NH⁷⁺ at a bond length of 0.15: a lower bound from the local energy, built term by term

An electron moves around two fixed nuclei on the z axis: A, of charge 7, at z = −0.075, and B, of charge 1, at z = 0.075. Its distances are a from A and b from B. E is the ground-state energy. In atomic units, without the constant Coulomb energy between A and B,
  H = −∇²/2 + V, with V = −7/a − 1/b.
A large variational calculation gives E ≈ −29.6834 (computed), and the continuum starts at 0. The task is to prove a lower bound without a basis set.

The configurations are |a − b| ≤ 0.15 ≤ a + b. Let c = (a² + b² − 0.0225)/(2ab), the cosine of the angle between the directions to A and B. The lowest state is unique and has no nodes, so it is a function of a and b. With Δ = ∇²,
  |∇a|² = 1, |∇b|² = 1, ∇a·∇b = c, Δa = 2/a, Δb = 2/b.

The local energy of φ = exp(−S) is
  W = Hφ/φ = V + ΔS/2 − |∇S|²/2.
For any state ψ of this form, integration by parts gives ⟨ψ|H − W|ψ⟩ = ∫|∇ψ − ψ∇φ/φ|²/2 ≥ 0, so E ≥ inf W (Barta's inequality). Here S must be finite inside the region. It may have cusps, but no kink across a surface, which would add a delta function to W. W is concave in the coefficients of S, so optimizing them is a convex problem with one constraint for each configuration, and only a few constraints are active. Adding a multiple of f to S changes W at the rate Δf/2 − ∇S·∇f. It can raise the best bound by at most its coefficient times the sum of these rates, weighted by the active constraints' Lagrange multipliers. Limits are for ε → 0⁺. Where W diverges, the constraint is that its leading coefficient is not negative, and the rates are those of that coefficient. The rates use the printed coefficients. Multipliers and optimized values are only computed. The multipliers add up to 1, apart from those where W diverges, and negligible ones are left out. “Proved” means that W ≥ the bound, with its denominators cleared, was verified rigorously for all configurations by Bernstein subdivision. Proved bounds are rounded down, and the gaps and their percentages come from the bounds and E as printed.

Start with S = αa + βb, for which
  W = (α − 7)/a + (β − 1)/b − α²/2 − β²/2 − αβc.
With β = 1 and α = 7, E ≥ −32 is proved, which leaves a gap of 2.3 to the computed E.
At the optimum, the active constraints are:
  (1) a = 0.2, b = 0.35 (on the axis, on the side of A): W = −α²/2 − αβ − β²/2 + 5α + 20β/7 − 265/7, multiplier 1
  (2) a = 0.15 + ε, b = ε (at B): εW → β − 1, multiplier 5.1
  (3) a = ε, b = 0.15 + ε (at A): εW → α − 7, multiplier 3
Constraint (1) lies on a = b − 0.15, where
  W = (β − 1)/b − (α + β)²/2 + 20(α − 7)/(20b − 3).

Each new term comes from a scan of simple ones, with constants sized from the variational wave function. Every candidate in turn is added, with all the coefficients roughly optimized, and one is picked by how much of the gap it closes, with a penalty for a long Δf. The other candidates shown are sampled afterwards, favouring those that gain, but leaving out any that beat it or nearly tie. Pairs of the candidates shown are tried too, though some may be skipped. A pair is kept only if it looks clearly better than those tried that include the term picked and have no tiny coefficient. The search also tries dropping a term that it added earlier, or changing any constant in it. These tries are reported only when they are adopted.

Round 1. About 16 candidates are tried for a term γf, including these:
  f = ln(0.2 + a²), Δf = 6/(0.2 + a²) − 4a²/(0.2 + a²)².
  f = (a − b)², Δf = 12 − 4a/b − 4b/a − 4c.
  f = ln(0.2 + b), Δf = 2/(b(0.2 + b)) − 1/(0.2 + b)².
One more from the sample is left out, because its weighted sum of rates is unreliable.
With all the coefficients optimized again:
  f | rates at (1), (2), (3) | weighted sum | best γ | bound
  ln(0.2 + a²) | −2.2, 0, 0 | −2.2 | no gain (meaning under about 1% of what is left to gain)
  (a − b)² | −0.64, −0.3, −0.3 | −3.1 | −0.96 | −30.13
  ln(0.2 + b) | −11, 5, 0 | 15 | no gain
Keep (a − b)², so that S = αa + βb + γ(a − b)².
With γ = −0.96, β = 0.78 and α = 6.84, E ≥ −30.15 is proved, which leaves a gap of 0.47.
At the optimum, the active constraints are:
  (1) a = 0.124, b = 0.207 (on the side of A): multiplier 0.84
  (2) a = 0.24, b = 0.09 (on the axis, on the side of B): multiplier 0.16
Constraint (2) lies on a = 0.15 + b, where
  W = (10β − 3γ − 10)/(10b) − (α + β)²/2 + 2(10α + 3γ − 70)/(3 + 20b).

Round 2. About 15 candidates are tried for a term δf, including these:
  f = ab/(a + b), Δf = 2a/(b(a + b)) + 2b/(a(a + b)) + 2c/(a + b) − 2a(2 + c)/(a + b)² − 2b(2 + c)/(a + b)² + 4ab(1 + c)/(a + b)³.
  f = b/(0.5 + a), Δf = 2/(b(0.5 + a)) − 2b/(a(0.5 + a)²) − 2c/(0.5 + a)² + 2b/(0.5 + a)³.
  f = ab/(0.2 + a + b), Δf = 2a/(b(0.2 + a + b)) + 2b/(a(0.2 + a + b)) + 2c/(0.2 + a + b) − 2a(2 + c)/(0.2 + a + b)² − 2b(2 + c)/(0.2 + a + b)² + 4ab(1 + c)/(0.2 + a + b)³.
  f = ab/(0.5 + a + b), Δf = 2a/(b(0.5 + a + b)) + 2b/(a(0.5 + a + b)) + 2c/(0.5 + a + b) − 2a(2 + c)/(0.5 + a + b)² − 2b(2 + c)/(0.5 + a + b)² + 4ab(1 + c)/(0.5 + a + b)³.
  f = b/(0.2 + a), Δf = 2/(b(0.2 + a)) − 2b/(a(0.2 + a)²) − 2c/(0.2 + a)² + 2b/(0.2 + a)³.
With all the coefficients optimized again:
  f | rates at (1), (2) | weighted sum | best δ | bound
  ab/(a + b) | −0.47, 0.96 | −0.24 | −0.11 | −30.11
  b/(0.5 + a) | −2.3, 3.7 | −1.3 | −0.13 | −29.97
  ab/(0.2 + a + b) | −0.0037, 1.1 | 0.17 | 0.73 | −30.03
  ab/(0.5 + a + b) | 0.24, 1.0 | 0.36 | 0.66 | −29.92
  b/(0.2 + a) | −3.8, 5.4 | −2.3 | −0.058 | −30.01
Keep ab/(0.5 + a + b), so that S = αa + βb + γ(a − b)² + δab/(0.5 + a + b).
With δ = 0.67, γ = −0.7, β = 0.67 and α = 6.698, E ≥ −29.93 is proved, which leaves a gap of 0.25.

So far, S = 6.698a + 0.67b − 0.7(a − b)² + 0.67ab/(0.5 + a + b)
gives E ≥ −29.93. The gap is 11% of the first one, and 0.83% of the binding energy.

The search went further. Those steps are left out, as each gained little or was not proved, but they did lead to a better bound. The best one proved is E ≥ −29.91, which leaves a gap of 0.23, and comes from
  S = 6.72a + 0.69b − 0.75(a − b)² + 0.6ab/(0.5 + a + b) − 0.005 ln(0.1 + b).